A sum of squares for two coupled anharmonic coordinates

(a) A particle in two dimensions has H = −∇² + V with V = x²y² + y⁴/4 + x²/4 + y² (ħ²/2m = 1). E₀ is its lowest energy. Enclose E₀ between a sum of squares and a Gaussian.
(b) As in (a), with V = x²y² + 2y⁴ + x²/4 + y².
(c) As in (a), with V = x²y² + 9y⁴ + x²/4 + y².

Bounds are rounded outwards (lower ones down, upper ones up). Gaps and percentages come from the rounded numbers as printed.

(a) For any real vector field W, H = ΣAᵢ†Aᵢ + U with Aᵢ = ∂ᵢ + Wᵢ and U = V + div W − |W|². So E₀ ≥ min U.

W = (x/2, y/2) has div W = 1 and |W|² = x²/4 + y²/4, so
  U = x²y² + y⁴/4 + 3y²/4 + 1
and E₀ ≥ 1.

W = (x/2, 7y/6) has div W = 5/3 and |W|² = x²/4 + 49y²/36, so
  U = x²y² + y⁴/4 − 13y²/36 + 5/3
    = (1/4)(y² − 13/18)² + x²y² + 1991/1296
and E₀ ≥ 1991/1296 > 1.536.

Upper bound. Let ψ² be Gaussian with variances (α, β) and mean 0, so that its kinetic energy is 1/(4α) + 1/(4β). Here ⟨V⟩ = αβ + 3β²/4 + α/4 + β. With α = 2/3 and β = 1/3, E₀ ≤ (3/8 + 3/4) + (2/9 + 1/12 + 1/6 + 1/3) = 139/72 < 1.931.

So 1.536 ≤ E₀ ≤ 1.931, a gap of 21% of the zero-point energy. Numerically (uncertified) E₀ ≈ 1.9115. On the same scale the lower bounds 1.000 and 1.536 miss it by 48% and 20%, and the upper by 1.0%.

(b) W = (x/2, y/2) has div W = 1 and |W|² = x²/4 + y²/4, so
  U = x²y² + 2y⁴ + 3y²/4 + 1
    = 2(y² + 3/16)² + x²y² + 119/128
and E₀ ≥ 119/128 > 0.929.

W = (x/2, 3y/2) has div W = 2 and |W|² = x²/4 + 9y²/4, so
  U = x²y² + 2y⁴ − 5y²/4 + 2
    = 2(y² − 5/16)² + x²y² + 231/128
and E₀ ≥ 231/128 > 1.804.

Upper bound. Here ⟨V⟩ = αβ + 6β² + α/4 + β. With α = 3/4 and β = 1/4, E₀ ≤ (1/3 + 1) + (3/16 + 3/8 + 3/16 + 1/4) = 7/3 < 2.334.

So 1.804 ≤ E₀ ≤ 2.334, a gap of 23% of the zero-point energy. Numerically (uncertified) E₀ ≈ 2.3056. On the same scale the lower bounds 0.929 and 1.804 miss it by 60% and 22%, and the upper by 1.2%.

(c) W = (x/2, y/2) has div W = 1 and |W|² = x²/4 + y²/4, so
  U = x²y² + 9y⁴ + 3y²/4 + 1
    = 9(y² + 1/24)² + x²y² + 63/64
and E₀ ≥ 63/64 > 0.98.

W = (x/2, 2y) has div W = 5/2 and |W|² = x²/4 + 4y², so
  U = x²y² + 9y⁴ − 3y² + 5/2
    = 9(y² − 1/6)² + x²y² + 9/4
and E₀ ≥ 9/4 = 2.25.

Upper bound. Here ⟨V⟩ = αβ + 27β² + α/4 + β. With α = 2/3 and β = 1/6, E₀ ≤ (3/8 + 3/2) + (1/9 + 3/4 + 1/6 + 1/6) = 221/72 < 3.07.

So 2.25 ≤ E₀ ≤ 3.07, a gap of 27% of the zero-point energy. Numerically (uncertified) E₀ ≈ 3.016. On the same scale the lower bounds 0.98 and 2.25 miss it by 68% and 25%, and the upper by 1.8%.